Second-order bounds on the spatial extent of CH₂CHCHCHCHCHNH

C₆H₈N is the planar all-trans zigzag CH₂–CH–CH–CH–CH–CH–NH, numbered 1 to 7 in that order. Its chain bonds lie in the yz plane at ±30° to +y, with the even atoms towards +z, and all its angles are 120°, with the zigzag continued by the H on N7. It has C1–C2 = 1.37, C2–C3 = 1.43, C3–C4 = 1.40, C4–C5 = 1.39, C5–C6 = 1.44, C6–N7 = 1.29, C–H = 1.09 and N–H = 1.01 Å. Ĥ is the Coulomb Hamiltonian of 7 π electrons (44 more are frozen) in 7 orbitals: π₁² π₂² π₃² π₄¹ of Hartree–Fock (ROHF) in cc-pVDZ, and the 3 virtual π combinations closest to the STO-3G space. Its rounded integrals define a finite-basis problem, not the continuum one. Energies are in Eh, with totals counted from E(ROHF) = −286.245 Eh. The spin-averaged Fock levels are π₁ −0.483 (24% on C6), π₂ −0.432 (26% on C2), π₃ −0.350 (25% on C4), π₄ −0.111 (48% on C3), π₅ 0.211 (26% on C4), π₆ 0.326 (28% on C2) and π₇ 0.406 (25% on C4). Percentages are uncertified weights of orbitals on atoms and, below, of vectors in excitations i → a of the ROHF determinant (only the largest are listed).

ψ is the lowest of 784 ²A″ states (in Cs), and A is the spatial extent, Σr² over the 7 active electrons, about the centre of nuclear charge (in a₀²). Operators are projected on these states. Enclose ⟨A⟩ in ψ with a width quadratic in the error of the trial states φ: configuration interaction truncated by excitation rank. A sharp floor under the second level may be used. Bounds are rounded outwards. Widths are taken from the printed bounds; other table entries, intermediate steps and diagnostics use unrounded values.

As exceptions, shares of the width and ratios quoted in the text come from the printed numbers. The bound s on the sine of φ's angle to ψ is rounded up.

The one-electron matrix of A has the rounded eigenvalues 3.6, 8.5, 9.5, 25.2, 25.5, 48.4, 50.5. Filling the unrounded ones from either end with 4 up spins and 3 down spins gives A₋ = 68 ≤ A ≤ A₊ = 274. The second ²A″ level (50% π₃ → π₄), rounded down, is β = 0.017. A verified Cholesky factorization of Ĥ − β plus a rank-one term proves that only ψ lies below it (this step needs the whole matrix, and is not timed below). Let E and a be the means in φ, r = (Ĥ − E)φ, σ = ‖r‖ and f = (A − a)φ. By Temple and Eckart, the sine of φ's angle to ψ is at most s = σ/√(σ² + (β − E)²).

For x ⊥ φ, subtracting [Ĥ, |x⟩⟨φ| − |φ⟩⟨x|] from A leaves ⟨A⟩ unchanged since ψ is an eigenstate (the hypervirial theorem). In φ, the mean becomes a′ = a − 2⟨r, x⟩ and the spread ρ = ‖f − Kx‖, where K is Ĥ − E projected off φ. Splitting ψ along and across φ then puts ⟨A⟩ between a′ ∓ 2sρ + s²(A∓ − a′ ∓ 2σ‖x‖), and solving Kx ≈ f removes the term linear in s.

CISDTQ5 has E = −0.0926 and σ = 0.008617, so s = 0.008617/√(0.008617² + 0.1096²) ≈ 0.0784. It has a = 177.72, ‖f‖ = 21.25 and ⟨r, f⟩ = −3.58×10⁻⁶. On f, K has mean 0.42008 and root mean square 0.42760, so the best multiple is x = (0.42008/0.42760²) f = 2.30 f, with ρ = 21.25×√(1 − (0.42008/0.42760)²) ≈ 3.97. With x minimizing ρ among m vectors f, Kf, …:
m | ms | ρ | ‖x‖ | a′ | 2sρ | lower | upper
0 | – | 21.3 | 0 | 177.72 | 3.33 | 173.7 | 181.7
1 | 5 | 3.97 | 48.8 | 177.72 | 0.622 | 176.4 | 179.0
2 | 13 | 2.30 | 51.3 | 177.72 | 0.360 | 176.6 | 178.7
4 | 21 | 1.08 | 53.2 | 177.72 | 0.169 | 176.8 | 178.5
8 | 31 | 0.183 | 54.7 | 177.72 | 0.0286 | 177.0 | 178.4
16 | 46 | 0.0123 | 54.8 | 177.72 | 0.00193 | 177.0 | 178.4
32 | 70 | 2.70×10⁻⁶ | 54.8 | 177.72 | 4.24×10⁻⁷ | 177.0 | 178.4

At m = 8 the bounds are 177.72 − 0.0286 − 0.00615×(109.7 + 0.94) and 177.72 + 0.0286 + 0.00615×(96.3 + 0.94). The two terms in ρ are then 4.1% of the width, against 83% at m = 0. The last x is 32% π₂ → π₄, 28% π₃ → π₅ and 10% π₄ → π₆, and its largest contributions to a′ − a are −0.0010 (π₁² π₂² π₃² → π₅² π₆² π₇²), −0.00050 (π₁² π₂² π₃² → π₄ π₅² π₆ π₇²) and 0.00023 (π₁² π₂ π₃² π₄ → π₅² π₆² π₇²).

Diagonalization gives 177.7, from which these errors are counted. Each row uses the first m within 15% of its best width, and the last column divides its width by 1.73, the distance from ROHF's 179.45 to the uncertified true 177.72 (A₋ or A₊ marks a bound no better than that):
φ | dimension | σ | s | error of a | of the last a′ | width at m = 0 | m used | lower | upper | relative width
ROHF | 1 | 0.245 | 0.998 | 1.7 | −0.62 | 210 | 0 | A₋ | A₊ | 120
CIS | 25 | 0.227 | 0.984 | 1.1 | 0.21 | 210 | 0 | A₋ | A₊ | 120
CISD | 169 | 0.0958 | 0.686 | 0.35 | 0.037 | 160 | 1 | 113 | 236 | 71
CISDT | 465 | 0.0679 | 0.538 | 0.11 | 0.018 | 110 | 2 | 140 | 211 | 41
CISDTQ | 705 | 0.0185 | 0.167 | 0.012 | 0.00097 | 21 | 4 | 174.2 | 180.9 | 3.9
CISDTQ5 | 777 | 0.00862 | 0.0784 | 0.0015 | 0.00015 | 8.0 | 8 | 177.0 | 178.4 | 0.81

For ROHF and CIS the commutator gains less than 15%. From CIS to CISDTQ5, s falls 13-fold, the plain width 26-fold and the corrected one 150-fold. The ROHF value, 179.45, is first excluded by CISDTQ5, and that proves that correlation in this space lowers ⟨A⟩ by 1.0 to 2.5 a₀². Of the uncertified shift, −1.73, changes of occupation (chiefly π₁ −0.056, π₂ −0.075, π₃ −0.112, π₅ +0.115 and π₆ +0.069) supply −0.58. The other −1.15 is off-diagonal, A_pq times the density matrix, with its largest terms from π₂–π₄ (2×12.3×(−0.0603) ≈ −1.5), π₄–π₆ (2×11.6×0.0277 ≈ 0.64) and π₃–π₄ (2×4.28×0.0424 ≈ 0.36).

Changing C4–C5 from 1.39 Å, with new orbitals, CISDTQ5 gives:
C4–C5 | ROHF | range | s | m | ρ | a′ | lower | upper
1.20 Å | 170.45 | [63, 262] | 0.064 | 8 | 0.22 | 168.70 | 168.23 | 169.11
1.50 Å | 184.71 | [71, 282] | 0.094 | 8 | 0.13 | 182.8 | 181.7 | 183.7
1.70 Å | 194.59 | [76, 296] | 0.099 | 8 | 0.13 | 192.5 | 191.2 | 193.6

So ⟨A⟩ rises at each step from 1.20 Å to 1.70 Å.